The magnetization curve of the spin-½ Heisenberg three-leg triangular strip

Each cell n ∈ ℤ has spins aₙ, bₙ and cₙ of length ½ (ħ = 1), and

H = H₀ − h Sᶻ_total, with H₀ = Σₙ [aₙ·aₙ₊₁ + bₙ·bₙ₊₁ + cₙ·cₙ₊₁ + 0.75 (aₙ·bₙ + bₙ·cₙ + bₙ·aₙ₊₁ + cₙ·bₙ₊₁)].

Bound M, the ground state's Sᶻ per cell, for h ≥ 0.

Bounds on energies, M and h are rounded outwards (lower ones down, upper ones up). Widths come from the printed bounds.

Let e(h) be the ground-state energy per cell. At h = 2.4, the translates of

K = a₁·a₂ + b₁·b₂ + c₁·c₂ + 0.1 a₁·b₁ + 0.65 a₂·b₂ + 0.6 b₁·c₁ + 0.15 b₂·c₂ + 0.75 b₁·a₂ + 0.75 c₁·b₂ − 0.8 aᶻ₁ − 1.6 aᶻ₂ − 1.2 bᶻ₁ − 1.2 bᶻ₂ − 1.6 cᶻ₁ − 0.8 cᶻ₂

add up to H. The lowest sectors of K begin at −2.532 for total Sᶻ = 0 (20 states), −2.661 for 1 (15), −2.658 for 2 (6) and −2.1 for 3 (1). So e(2.4) ≥ −2.661.

Below, L ≤ e comes in the same way from clusters of up to ten spins, with the best added operator that cancels between translates. These are separate certificates, which are not printed, and L(2.4) = −2.476 improves on the bound from K. A matrix-product state with ⟨H₀⟩ ≤ ε and magnetization m (both rounded safely) gives e ≤ U = ε − hm, rounded up. Reversing all spins shows that M ≥ 0 for h > 0. A ground state at h is a trial state at h′, so (h′ − h)M ≤ U(h) − L(h′), and the best h′ on each side gives the last column. A cluster certificate proves M = 1.5 for h > 3.501.

h | ε | m | U | L | proved M
0 | −1.3911 | 0 | −1.3911 | −1.539 | within ±0.30
0.3 | −1.3814 | 0.0611 | −1.3997 | −1.55 | 0 to 0.40
0.6 | −1.3289 | 0.1765 | −1.4348 | −1.589 | 0 to 0.51
0.9 | −1.2461 | 0.2871 | −1.5044 | −1.657 | 0 to 0.59
1.2 | −1.1304 | 0.3972 | −1.607 | −1.759 | 0.06 to 0.67
1.5 | −1.0063 | 0.5 | −1.7563 | −1.894 | 0.18 to 0.75
1.8 | −0.7339 | 0.655 | −1.9129 | −2.041 | 0.28 to 0.94
2.1 | −0.1352 | 0.9528 | −2.136 | −2.206 | 0.41 to 1.10
2.4 | 0.106 | 1.062 | −2.4428 | −2.476 | 0.78 to 1.16
2.7 | 0.2511 | 1.1189 | −2.7699 | −2.796 | 0.97 to 1.22
3 | 0.4359 | 1.1836 | −3.1149 | −3.137 | 1.06 to 1.29
3.3 | 0.7266 | 1.2755 | −3.4825 | −3.50001 | 1.15 to 1.40
3.6 | 1.5 | 1.5 | −3.9 | −3.9 | 1.5

The trial magnetization rises at every step of this grid until it saturates.

At h = 1.8, the rows 0.9 and 2.4 give (−1.657 + 1.9129)/0.9 ≤ M ≤ (−1.9129 + 2.476)/0.6. That interval depends on the cluster (a run of sites in the order a₁, b₁, c₁, a₂, …) as follows.

best of up to three clusters of each length, by the sum of both L | L(0.9) | L(2.4) | M(1.8) | width, as a part of saturation | time
b₁…a₃ | −2.25001 | −2.65001 | 0 to 1.23 | 82% | 0.1 s
b₁…b₃ | −2.067 | −2.524 | 0 to 1.02 | 68% | 0.2 s
a₁…b₃ | −1.878 | −2.512 | 0.03 to 1.00 | 65% | 0.5 s
b₁…a₄ | −1.695 | −2.503 | 0.24 to 0.99 | 50% | 1 s
first table (up to 10 spins) | −1.657 | −2.476 | 0.28 to 0.94 | 44% | 13 s

The rounded table can't prove an exactly flat plateau, but it limits how wide one can be. A state of magnetization M has ⟨H₀⟩ ≥ L + hM for every row of the first table. To be a ground state it must lie at or below every trial energy, which is possible only between the fields listed here for chosen values of M.

M | ⟨H₀⟩ ≥ | lowest h | highest h
0 | −1.539 | 0 | (−1.2461 + 1.539)/0.2871 ≤ 1.03
1/2 | −1.141 | (−1.141 + 1.3289)/(0.5 − 0.1765) ≥ 0.58 | (0.106 + 1.141)/(1.062 − 0.5) ≤ 2.22
1 | −0.076 | (−0.076 + 0.7339)/(1 − 0.655) ≥ 1.90 | (0.2511 + 0.076)/(1.1189 − 1) ≤ 2.76